Temple–Kato bounds from the top down for a particle on the 4-sphere

A particle on the unit 4-sphere has H = −∇² + V with V = −4 cos θ + (1/4) cos³θ (ħ²/2m = 1), where θ is the angle from a pole. E₀ < E₁ < … are its levels among functions of θ alone. Starting from a crude lower bound on E₂, enclose E₁ and then E₀.

Bounds are rounded outwards (lower ones down, upper ones up), and energy variances are rounded up. Gaps and percentages come from the rounded numbers as printed.

Here ∇²ψ = ψ″ + 3ψ′ cot θ, with weight sin³θ. With c = cos θ ∈ [−1, 1], V = c³/4 − 4c.

Without V, level n is n(n + 3). Since
  V + 15/4 = c³/4 − 4c + 15/4 = (1 − c)[(1 − c)(c/4 + 1/2) + 13/4] ≥ 0
min–max gives E₂ ≥ 10 − 15/4 = 25/4.

Write η for a state's mean energy and σ² for its variance. For χ = −3/10 + c + c²/2, (H − 4)χ = c⁵/8 + c⁴/4 − 83c³/40 − c² + 6c/5 + 1/5. Averaging over the normalized measure, ⟨cⁿ⁺²⟩/⟨cⁿ⟩ = (n + 1)/(n + 5) and odd moments vanish, so ⟨c²⟩ = 1/5, ⟨c⁴⟩ = 3/35, ⟨c⁶⟩ = 1/21, ⟨c⁸⟩ = 1/33 and ⟨c¹⁰⟩ = 3/143. Then
  ‖χ‖² = ⟨c⁴/4 + c³ + 7c²/10 − 3c/5 + 9/100⟩ = 3/140 + 7/50 + 9/100 = 44/175
  (χ, (H − 4)χ) = ⟨c⁷/16 + c⁶/4 − 33c⁵/40 − 53c⁴/20 + 89c³/400 + 8c²/5 − 4c/25 − 3/50⟩ = 1/84 − 159/700 + 8/25 − 3/50 = 47/1050
  ‖(H − 4)χ‖² = ⟨c¹⁰/64 + c⁹/16 − 73c⁸/160 − 103c⁷/80 + 6569c⁶/1600 + 24c⁵/5 − 97c⁴/25 − 323c³/100 + 26c²/25 + 12c/25 + 1/25⟩ = 3/9152 − 73/5280 + 6569/33600 − 291/875 + 26/125 + 1/25 = 48767/500500
so η₁ = 4 + (47/1050)/(44/175) = 1103/264 and σ₁² = (48767/500500)/(44/175) − (47/264)² < 0.356. As (H − E₁)(H − 25/4) ≥ 0, E₁ ≥ 1103/264 − 0.356/(25/4 − 1103/264) > 4.006.

Now E₁ ≥ 4 serves in Temple's inequality for the lowest level. For ψ = 1 + c, (H + 1)ψ = c⁴/4 + c³/4 − 4c² + c + 1. With the same moments,
  ‖ψ‖² = ⟨c² + 2c + 1⟩ = 1/5 + 1 = 6/5
  (ψ, (H + 1)ψ) = ⟨c⁵/4 + c⁴/2 − 15c³/4 − 3c² + 2c + 1⟩ = 3/70 − 3/5 + 1 = 31/70
  ‖(H + 1)ψ‖² = ⟨c⁸/16 + c⁷/8 − 31c⁶/16 − 3c⁵/2 + 17c⁴ − 15c³/2 − 7c² + 2c + 1⟩ = 1/528 − 31/336 + 51/35 − 7/5 + 1 = 8933/9240
so η = −1 + (31/70)/(6/5) = −53/84 and σ² = (8933/9240)/(6/5) − (31/84)² = 2165/3234. Thus E₀ ≥ −53/84 − (2165/3234)/(4 + 53/84) > −0.776.

Since E₀ ≤ −53/84, also (H + 53/84)(H − E₁) ≥ 0, and χ gives Kato's E₁ ≤ 1103/264 + 0.356/(1103/264 + 53/84) < 4.253.

So −0.776 ≤ E₀ ≤ −0.630, a gap of 4.8% of the zero-point energy (3.06). Numerically (uncertified) E₀ ≈ −0.6928. On the same scale the lower bound misses it by 2.7%, and the upper by 2.1%. The interval 4.006 ≤ E₁ ≤ 4.253, around the numerical 4.1339, is 5.1% of the numerical spacing.